Li₂⁵⁺ at a bond length of 0.6, lowest πg state: bounding the mean inverse distance from a nucleus from both sides by a moment bootstrap

An electron moves around two fixed nuclei on the z axis: A, of charge 3, at z = −0.3, and B, of charge 3, at z = 0.3. Its distances are a from A and b from B. E is the lowest level with angular momentum 1 about the z axis that is odd in z. In atomic units, without the constant Coulomb energy between A and B,
  H = −∇²/2 + V, with V = −3/a − 3/b.
Take it as known from a trial state that E ≤ −2.03414. The trial state's other means are not bounds, however. The task is to bound the mean inverse distance from a nucleus in the exact state, without a basis set.

The configurations are |a − b| ≤ 0.6 ≤ a + b. Let c = (a² + b² − 0.36)/(2ab), the cosine of the angle between the directions to A and B. Also z = (a² − b²)/1.2. The lowest state is unique and has no nodes beyond those that its symmetry forces, so it is χ times a function of a and b that is symmetric in a and b, where χ = (x + iy)z. As ∇²χ = 0, ∇²(χf) = χΔf, where Δf = ∇²f + 2∇χ·∇f/χ. Then
  |∇a|² = 1, |∇b|² = 1, ∇a·∇b = c, Δa = 3/(5az) + 6/a, Δb = 6/b − 3/(5bz).
The quantity to bound is the mean of O = 1/(2a) + 1/(2b). In the trial state, which comes from a large variational calculation, this mean is about 0.687 (computed).

Let ψ be the lowest state, ⟨X⟩ the mean of X with weight |ψ|², and g = ∇ ln(ψ/χ). For any function f, ⟨f(H − E)⟩ = 0, which after integrating by parts reads
  ⟨f|g|²/2 + f(V − E) − Δf/4⟩ = 0.
For any vector field Y, integrating by parts gives
  ⟨Y·g + div Y/2⟩ = 0,
where div includes the weight |χ|², so that div(h∇v) = ∇h·∇v + hΔv. Here Y and ∇f must stay bounded near the charges, have no jumps, and grow at most like a power, so that no boundary term is left. The bootstrap keeps a few of these identities, forgets that they come from a wave function, and allows any probability distribution of the configuration and of g that satisfies them. The bound is the most extreme mean of any allowed distribution. An identity that this distribution already satisfies can't improve it alone. One that it violates may not either, if other distributions tie with it. To prove a bound, add the identities with multipliers, so that f and Y become sums. Completing the square in g gives
  ⟨f(V − E) − Δf/4 + div Y/2 − |Y|²/(2f)⟩ ≤ 0, provided that f ≥ 0.
As f ≥ 0, this stays true with E raised to −2.03414. Call the function in these brackets U. Then if O + U ≥ C everywhere, ⟨O⟩ ≥ C, and if O − U ≤ C everywhere, ⟨O⟩ ≤ C. “Proved” means that this was verified rigorously for all configurations by Bernstein subdivision. Proved bounds are rounded outwards. Limits are for ε → 0⁺, and a vanishing probability can still add to a mean that is large there. The distributions are rounded, so they meet even the kept identities only to within about 3% of their terms.

Each round scans a list of 16 simple identities for single additions, taking each f with its matching Y. It also looks for groups, by adding all the identities up to some degree and, if they gain, dropping the least useful in turn. It sets aside additions that gain too little, are numerically doubtful, or would bring more than 6 new identities or 14 in all. Of the rest it keeps the one with the largest estimate of ln(old gap/new gap)/(n + 1), even if another has a better bound. Here n is the number of identities added, and the gap is to the trial state's mean of O. Any other additions shown are picked afterwards, and only if their bounds are worse and don't nearly tie. The tests on the distributions also come afterwards, and play no part in the choice.

First the lower bound. Start with (1) and (2):
  (1) f = 1: ⟨|g|²⟩/2 − 3⟨1/a⟩ − 3⟨1/b⟩ − E = 0.
  (2) Y = ∇a + ∇b: ⟨∇a·g⟩ + ⟨∇b·g⟩ + 3⟨1/(az)⟩/10 − 3⟨1/(bz)⟩/10 + 3⟨1/a⟩ + 3⟨1/b⟩ = 0.
With f = 0.226 and Y = 0.09∇a + 0.09∇b, ⟨O⟩ ≥ 0.38 is proved.
The allowed distribution with the smallest ⟨O⟩ is about this one (computed), which no wave function has:
  probability 1 at a = 1/ε + 0.6, b = 1/ε (far away, on the axis, on the side of B), with g = −0.398∇a − 0.398∇b
  probability 0.78ε at a = 0.6 + ε, b = ε (at B), with g = −0.398∇a − 0.398∇b

Round 1. Some of the candidate identities, tested on this distribution with E = −2.03414:
  (3) f = a + b: ⟨(a + b)|g|²⟩/2 − 3⟨1/(az)⟩/20 + 3⟨1/(bz)⟩/20 − 3⟨1/a⟩/2 − 3⟨1/b⟩/2 − 6 − 3⟨a/b⟩ − 3⟨b/a⟩ − E⟨a + b⟩ = 0.
    Here the left side tends to +∞.
  (4) Y = a∇b + b∇a: ⟨b∇a·g⟩ + ⟨a∇b·g⟩ − 3⟨a/(bz)⟩/10 + 3⟨b/(az)⟩/10 + 3⟨a/b⟩ + 3⟨b/a⟩ + ⟨c⟩ = 0.
    Here the left side tends to −∞.
  (5) Y = a∇a + b∇b: ⟨a∇a·g⟩ + ⟨b∇b·g⟩ + 7 = 0.
    Here the left side tends to −∞.
  (6) f = ab: ⟨ab|g|²⟩/2 + 3⟨a/(bz)⟩/20 − 3⟨b/(az)⟩/20 − 3⟨a/b⟩/2 − 3⟨b/a⟩/2 − 3⟨a⟩ − 3⟨b⟩ − ⟨c⟩/2 − E⟨ab⟩ = 0.
    Here the left side tends to +∞.
  (7) Y = ab∇a + ab∇b: ⟨ab∇a·g⟩ + ⟨ab∇b·g⟩ − 3⟨a/z⟩/10 + 3⟨b/z⟩/10 + ⟨a(7 + c)⟩/2 + ⟨b(7 + c)⟩/2 = 0.
    Here the left side tends to −∞.
Adding identities to those kept so far would give (computed):
  (3), (4) and (5): ⟨O⟩ ≥ 0.668
  (6) and (7): ⟨O⟩ ≥ 0.599
Keep (3), (4) and (5). Leaving one of them out would give, for example (computed):
  (3) and (5) alone: ⟨O⟩ ≥ 0.601
  (3) and (4) alone: ⟨O⟩ ≥ 0.619
With f = −0.177 + 0.303a + 0.303b and Y = (−0.18 + 0.3a + 0.31b)∇a + (−0.18 + 0.31a + 0.3b)∇b, ⟨O⟩ ≥ 0.6675 is proved.

Round 2. Some of the candidate identities:
  (8) f = a² + b²: ⟨(a² + b²)|g|²⟩/2 − 7 − 3⟨a²/b⟩ − 3⟨a⟩ − 3⟨b²/a⟩ − 3⟨b⟩ − E⟨a² + b²⟩ = 0.
  (9) Y = a²∇b + b²∇a: ⟨b²∇a·g⟩ + ⟨a²∇b·g⟩ − 3⟨a²/(bz)⟩/10 + 3⟨b²/(az)⟩/10 + 3⟨a²/b⟩ + 3⟨b²/a⟩ + ⟨ac⟩ + ⟨bc⟩ = 0.
  (10) Y = a²∇a + b²∇b: ⟨a²∇a·g⟩ + ⟨b²∇b·g⟩ + 3⟨a/z⟩/10 − 3⟨b/z⟩/10 + 4⟨a⟩ + 4⟨b⟩ = 0.
Adding identities to those kept so far would give (computed):
  (6) and (7): no gain (meaning under about 1% of what is left to gain)
  (8), (9) and (10): ⟨O⟩ ≥ 0.6860
Keep (8), (9) and (10). Leaving one of them out would give, for example (computed):
  (8) and (9) alone: ⟨O⟩ ≥ 0.6833
  (8) and (10) alone: no gain
With f = −0.13243 + 0.3472a + 0.3472b + 0.0005a² + 0.0005b² and Y = (−0.105 + 0.417a + 0.28b − 0.05a² + 0.051b²)∇a + (−0.105 + 0.28a + 0.417b + 0.051a² − 0.05b²)∇b, ⟨O⟩ ≥ 0.68595 is proved.

Round 3. Some of the candidate identities:
  (11) f = a²b + ab²: ⟨(a²b + ab²)|g|²⟩/2 + 3⟨a²/(bz)⟩/20 + 3⟨a/z⟩/10 − 3⟨b²/(az)⟩/20 − 3⟨b/z⟩/10 − 3⟨a²/b⟩/2 − 7⟨a⟩/2 − 3⟨b²/a⟩/2 − 7⟨b⟩/2 − 3⟨a²⟩ − 6⟨ab⟩ − ⟨ac⟩ − 3⟨b²⟩ − ⟨bc⟩ − E⟨a²b + ab²⟩ = 0.
  (12) Y = a²b∇a + ab²∇b: ⟨a²b∇a·g⟩ + ⟨ab²∇b·g⟩ + 8⟨ab⟩ + ⟨a²c⟩/2 + ⟨b²c⟩/2 = 0.
  (13) Y = a²b∇b + ab²∇a: ⟨ab²∇a·g⟩ + ⟨a²b∇b·g⟩ − 3⟨a²/z⟩/10 + 3⟨b²/z⟩/10 + 7⟨a²⟩/2 + 7⟨b²⟩/2 + 2⟨abc⟩ = 0.
Adding identities to those kept so far would give (computed):
  (7): no gain
  (11), (12) and (13): ⟨O⟩ ≥ 0.68694
Keep (11), (12) and (13). Leaving one of them out would give, for example (computed):
  (11) and (12) alone: ⟨O⟩ ≥ 0.68692
  (11) and (13) alone: ⟨O⟩ ≥ 0.68692
With f = −0.047744 + 0.36669a + 0.36669b − 0.0058a² − 0.0058b² + 0.0005a²b + 0.0005ab² and Y = (0.0055 + 0.409a + 0.305b − 0.053a² + 0.048b² − 0.0017a²b + 0.002ab²)∇a + (0.0055 + 0.305a + 0.409b + 0.048a² − 0.053b² + 0.002a²b − 0.0017ab²)∇b, ⟨O⟩ ≥ 0.68693 is proved.
One more round was tried, but did not end in a better proved bound.

Now the upper bound. Start with (1) and (2).
With f = 0.23 and Y = 0.6∇a + 0.6∇b, ⟨O⟩ ≤ 2.67 is proved.
The allowed distribution with the largest ⟨O⟩ is about this one (computed), which no wave function has:
  probability 1 at a = 1/ε + 0.6, b = 1/ε (far away, on the axis, on the side of B), with g = −2.61∇a − 2.61∇b
  probability 5.2ε at a = 0.6 + ε, b = ε (at B), with g = −2.61∇a − 2.61∇b

Round 1. Some of the candidate identities, tested on this distribution with E = −2.03414:
  (3) as above.
    Here the left side tends to +∞.
  (6) as above.
    Here the left side tends to +∞.
  (7) as above.
    Here the left side tends to −∞.
Adding identities to those kept so far would give (computed):
  (3): ⟨O⟩ ≤ 1.15
  (6) and (7): ⟨O⟩ ≤ 1.30
Keep (3). With f = 0.34 + 0.09a + 0.09b and Y = 0.9∇a + 0.9∇b, ⟨O⟩ ≤ 1.18 is proved.
The allowed distribution with the largest ⟨O⟩ is about this one (computed), which no wave function has:
  probability 1 at a = 1.52, b = 0.92 (on the axis, on the side of B), with g = −1.61∇a − 1.61∇b
  probability 0.57ε at a = 0.6 + ε, b = ε (at B), with g = −2.28∇a − 2.28∇b

Round 2. Some of the candidate identities, tested on this distribution with E = −2.03414:
  (4) as above.
    Here the left side is −2.96 − 4.89 − 0.75 + 0.15 + 5.98 + 1.82 + 1.00 ≈ 0.35.
  (8) as above.
    Here the left side is 16.4 − 7.0 − 8.1 − 4.6 − 1.7 − 2.8 + 6.4 ≈ −1.4.
  (9) as above.
    Here the left side is −2.73 − 7.44 − 0.82 + 0.14 + 8.15 + 1.67 + 1.52 + 0.92 ≈ 1.41.
  (10) as above.
    Here the left side is −7.44 − 2.73 + 0.37 − 0.23 + 6.08 + 3.68 ≈ −0.27.
  (11) as above.
    Here the left side is 17.7 + 0.4 + 0.4 − 0.07 − 0.2 − 4.1 − 5.3 − 0.8 − 3.2 − 6.9 − 8.4 − 1.5 − 2.5 − 0.9 + 6.9 ≈ −8.5.
  (13) as above.
    Here the left side is −4.14 − 6.84 − 0.57 + 0.21 + 8.09 + 2.96 + 2.80 ≈ 2.51.
  (12) as above.
    Here the left side is −6.8 − 4.1 + 11.2 + 1.2 + 0.4 ≈ 1.9.
  (5) as above.
    Here the left side is −4.89 − 2.96 + 7.00 ≈ −0.85.
Adding identities to those kept so far would give (computed):
  (4): ⟨O⟩ ≤ 1.02
  (8), (9) and (10): ⟨O⟩ ≤ 1.05
  (11), (12) and (13): ⟨O⟩ ≤ 1.08
  (5): ⟨O⟩ ≤ 1.09
Keep (4). With f = 0.23 + 0.18a + 0.18b and Y = (0.7 + 0.25b)∇a + (0.7 + 0.25a)∇b, ⟨O⟩ ≤ 1.03 is proved.
The allowed distribution with the largest ⟨O⟩ is about this one (computed), which no wave function has:
  probability 0.932 at a = 1.59, b = 0.99 (on the axis, on the side of B), with g = −1.36∇a − 1.58∇b
  probability 0.068 at a = 0.4, b = 0.2 (between A and B, on the side of B), with g = −2.22∇a − 2.37∇b

Round 3. Some of the candidate identities, tested on this distribution with E = −2.03414:
  (6) as above.
    Here the left side is 6.34 + 0.38 − 0.12 − 2.45 − 0.92 − 4.53 − 2.81 − 0.43 + 3.00 ≈ −1.54.
  (7) as above.
    Here the left side is −4.31 − 4.31 − 0.43 + 0.26 + 6.01 + 3.73 ≈ 0.95.
  (11) as above.
    Here the left side is 16.4 + 0.4 + 0.4 − 0.08 − 0.3 − 3.7 − 5.3 − 0.9 − 3.3 − 7.1 − 8.8 − 1.5 − 2.7 − 0.9 + 7.7 ≈ −9.7.
  (5) as above.
    Here the left side is −4.35 − 2.71 + 7.00 ≈ −0.06.
  (12) as above.
    Here the left side is −6.9 − 4.3 + 11.8 + 1.2 + 0.5 ≈ 2.3.
  (13) as above.
    Here the left side is −4.27 − 6.86 − 0.58 + 0.22 + 8.28 + 3.21 + 2.92 ≈ 2.92.
  (8) as above.
    Here the left side is 14.1 − 7.0 − 7.3 − 4.5 − 1.7 − 2.8 + 6.7 ≈ −2.5.
  (9) as above.
    Here the left side is −2.69 − 6.93 − 0.72 + 0.15 + 7.30 + 1.74 + 1.45 + 0.91 ≈ 1.21.
  (10) as above.
    Here the left side is −6.93 − 2.69 + 0.43 − 0.26 + 6.04 + 3.75 ≈ 0.34.
Adding identities to those kept so far would give (computed):
  (6) and (7): no gain
  (5): ⟨O⟩ ≤ 1.00
  (6), (7), (11) and (12): ⟨O⟩ ≤ 0.77
  (11), (12) and (13): ⟨O⟩ ≤ 1.00
  (8), (9) and (10): ⟨O⟩ ≤ 1.00
Keep (6), (7), (11) and (12). Leaving one of them out would give, for example (computed):
  (6), (7) and (11) alone: ⟨O⟩ ≤ 0.83
  (6), (11) and (12) alone: ⟨O⟩ ≤ 0.86
With f = 0.392 + 0.764a + 0.764b − 1.16ab + 0.102a²b + 0.102ab² and Y = (1.59 + 0.12b − 0.6ab + 0.13a²b)∇a + (1.59 + 0.12a − 0.6ab + 0.13ab²)∇b, ⟨O⟩ ≤ 0.769 is proved.

Round 4. Adding identities to those kept so far would give (computed):
  (5), (8) and (10): ⟨O⟩ ≤ 0.741
  (10): no gain
  (9): ⟨O⟩ ≤ 0.760
  (5): no gain
Keep (5), (8) and (10). Leaving one of them out would give, for example (computed):
  (5) and (8) alone: no gain
  (5) and (10) alone: ⟨O⟩ ≤ 0.754
With f = −0.115 + 1.594a + 1.594b − 0.17a² − 1.65ab − 0.17b² + 0.164a²b + 0.164ab² and Y = (1.35 + a + 0.67b − 0.34a² − 1.18ab + 0.29a²b)∇a + (1.35 + 0.67a + b − 1.18ab − 0.34b² + 0.29ab²)∇b, ⟨O⟩ ≤ 0.744 is proved.

Together, 0.68693 ≤ ⟨O⟩ ≤ 0.744.